A correlation in the hard-core lattice gas on the diamond lattice with two types of bond

The infinite diamond lattice has sites A and B in each cell (x,y,z). With a bare letter meaning cell 0, the bonds of type 1 are the translates of A–B and A–B(−1,0,0); those of type 2 are the translates of A–B(0,−1,0) and A–B(0,0,−1). Each site holds n = 0 or 1 particles. The Boltzmann weight has a factor (1 − nᵢnⱼ) for each bond of type 1, (2/3)^(nᵢnⱼ) for each bond of type 2 and (2/3)^nᵢ for each site. Bound ⟨nᵢnⱼ⟩ on sites A and B(0,0,−1), averaged over the lattice's symmetries, in any periodic Gibbs state.

Bounds are rounded outwards (lower ones down, upper ones up), and the gaps between them come from the printed numbers.

Averaging over lattice symmetries keeps a state Gibbs. In a Gibbs state any finite set of free sites has Boltzmann probabilities given its boundary (the Dobrushin–Lanford–Ruelle equations), but the boundary's distribution is unknown. So any quantity's average lies between its least and greatest conditional mean, and terms that average to zero by symmetry may be added to it first. The tables give these conditional means, with one boundary state for each distinct row of means, and in each ⟨X⟩ is the wanted average. Boundary states that break an exclusion, or leave the free sites no allowed state, cannot occur and are left out.

Let site 0 = A be free, with the boundary 1 = B, 2 = B(−1,0,0), 3 = B(0,−1,0), 4 = B(0,0,−1). Take X = (n₀n₃ + n₀n₄)/2, Y = n₀, V = (n₃ + n₄)/2 and W = (n₁ + n₂)/2. By symmetry ⟨Y⟩ = ⟨V⟩ and ⟨W⟩ = ⟨V⟩.
boundary | odds 0:1 | X | Y | V | W | X + (5/26)(Y − V) + (1/13)(W − V)
0000 | 3:2 | 0 | 2/5 | 0 | 0 | 0.077
0001 | 9:4 | 2/13 | 4/13 | 1/2 | 0 | 53/676
0011 | 27:8 | 8/35 | 8/35 | 1 | 0 | 0.003
0100 | 1:0 | 0 | 0 | 0 | 1/2 | 0.038
0101 | 1:0 | 0 | 0 | 1/2 | 1/2 | −0.096
0111 | 1:0 | 0 | 0 | 1 | 1/2 | −0.231
1100 | 1:0 | 0 | 0 | 0 | 1 | 0.077
1101 | 1:0 | 0 | 0 | 1/2 | 1 | −0.058
1111 | 1:0 | 0 | 0 | 1 | 1 | −0.192
X is least at 0000, 0100 and five other rows, so ⟨X⟩ ≥ 0. X + (5/26)(Y − V) + (1/13)(W − V) is greatest at 0001, so ⟨X⟩ ≤ 53/676.

Let sites 0 = B(0,−1,0) and 1 = A be free, with the boundary 2 = A(0,−1,0), 3 = A(1,−1,0), 4 = A(0,−1,1), 5 = B, 6 = B(−1,0,0), 7 = B(0,0,−1). Take X = n₀n₁, Y = (n₀ + n₁)/2, V = (n₂ + n₃ + n₅ + n₆)/4 and W = (n₀n₄ + n₁n₇)/2. By symmetry ⟨Y⟩ = ⟨V⟩ and ⟨X⟩ = ⟨W⟩.
boundary | odds 00:01:10:11 | X | Y | V | W | X − (5/21)(Y − V) − (2/19)(X − W) | X − (1/14)(Y − V) − (1/8)(X − W)
000000 | 27:18:18:8 | 8/71 | 26/71 | 0 | 0 | 0.014 | 36/497
000001 | 81:36:54:16 | 16/187 | 61/187 | 0 | 26/187 | 0.014 | 0.069
000010 | 3:0:2:0 | 0 | 1/5 | 1/4 | 0 | 1/84 | 0.004
000110 | 3:0:2:0 | 0 | 1/5 | 1/2 | 0 | 0.071 | 0.021
001001 | 243:108:108:32 | 32/491 | 140/491 | 0 | 140/491 | 0.020 | 0.072
001010 | 9:0:4:0 | 0 | 2/13 | 1/4 | 2/13 | 0.039 | 0.026
001110 | 9:0:4:0 | 0 | 2/13 | 1/2 | 2/13 | 0.099 | 0.044
010010 | 1:0:0:0 | 0 | 0 | 1/2 | 0 | 0.119 | 0.036
010110 | 1:0:0:0 | 0 | 0 | 3/4 | 0 | 0.179 | 0.054
110110 | 1:0:0:0 | 0 | 0 | 1 | 0 | 0.238 | 0.071
X − (5/21)(Y − V) − (2/19)(X − W) is least at 000010, so ⟨X⟩ ≥ 1/84. X − (1/14)(Y − V) − (1/8)(X − W) is greatest at 000000, so ⟨X⟩ ≤ 36/497.

Let sites 0 = B(−1,0,0) and 1 = A be free, with the boundary 2 = A(−1,0,0), 3 = A(−1,1,0), 4 = A(−1,0,1), 5 = B, 6 = B(0,−1,0), 7 = B(0,0,−1). Take X = (n₀n₃ + n₀n₄ + n₁n₆ + n₁n₇)/4, Y = (n₀ + n₁)/2 and V = (n₃ + n₄ + n₆ + n₇)/4. By symmetry ⟨Y⟩ = ⟨V⟩.
boundary | odds 00:01:10 | X | Y | V | X + (3/14)(Y − V)
000000 | 3:2:2 | 0 | 2/7 | 0 | 3/49
000001 | 9:4:6 | 1/19 | 5/19 | 1/4 | 0.055
000011 | 27:8:18 | 4/53 | 13/53 | 1/2 | 0.021
000100 | 3:0:2 | 0 | 1/5 | 0 | 0.043
000101 | 3:0:2 | 0 | 1/5 | 1/4 | −0.011
000111 | 3:0:2 | 0 | 1/5 | 1/2 | −0.064
001001 | 9:4:4 | 2/17 | 4/17 | 1/2 | 0.061
001011 | 27:8:12 | 7/47 | 10/47 | 3/4 | 0.034
001100 | 9:0:4 | 1/13 | 2/13 | 1/4 | 0.056
001101 | 9:0:4 | 1/13 | 2/13 | 1/2 | 0.003
001111 | 9:0:4 | 1/13 | 2/13 | 3/4 | −0.051
011011 | 27:8:8 | 8/43 | 8/43 | 1 | 0.012
011100 | 27:0:8 | 4/35 | 4/35 | 1/2 | 0.032
011101 | 27:0:8 | 4/35 | 4/35 | 3/4 | −0.022
011111 | 27:0:8 | 4/35 | 4/35 | 1 | −0.076
100100 | 1:0:0 | 0 | 0 | 0 | 0
100101 | 1:0:0 | 0 | 0 | 1/4 | −0.054
100111 | 1:0:0 | 0 | 0 | 1/2 | −0.107
101111 | 1:0:0 | 0 | 0 | 3/4 | −0.161
111111 | 1:0:0 | 0 | 0 | 1 | −0.214
X is least at 000000, 000100 and seven other rows, so ⟨X⟩ ≥ 0. X + (3/14)(Y − V) is greatest at 000000, so ⟨X⟩ ≤ 3/49.

Using every such identity gives a linear program for the boundary states' probabilities. Each row below adds one set of free sites, which replaces any that it contains. Gaps are relative to |⟨nᵢnⱼ⟩|, which is 0.0373 at the last row's midpoint.
region added | unknowns | ⟨nᵢnⱼ⟩ ≥ | ⟨nᵢnⱼ⟩ ≤ | gap | time
each single site | 9 | 0.000 | 0.078 | 209% | <0.01 s
B(0,−1,0), A | 24 | 0.012 | 0.073 | 164% | <0.01 s
B(−1,0,0), A | 48 | 0.028 | 0.053 | 67% | 0.02 s
B(0,0,−1), A(0,1,−1), A | 108 | 0.028 | 0.053 | 67% | 0.03 s
A, B, A(0,1,0) | 340 | 0.031 | 0.043 | 32% | 0.1 s
B(0,0,−1), A(0,1,−1), B(0,−1,0), A | 544 | 0.031 | 0.043 | 32% | 0.3 s
B(0,0,−1), A(0,1,−1), B(0,1,−1), A, B, A(0,1,0) | 1,408 | 0.0328 | 0.0417 | 24% | 3 s

In row 5, the range is [0.000, 0.113] from one region and its own symmetries alone, [0.021, 0.060] with identities between single sites and [0.030, 0.045] with those between pairs. With the weight (2/3)^(nᵢnⱼ) changed to w^(nᵢnⱼ), row 5 gives [0.013, 0.023] at w = 1/3, [0.022, 0.033] at w = 1/2, [0.038, 0.051] at w = 4/5 and [0.042, 0.055] at w = 7/8.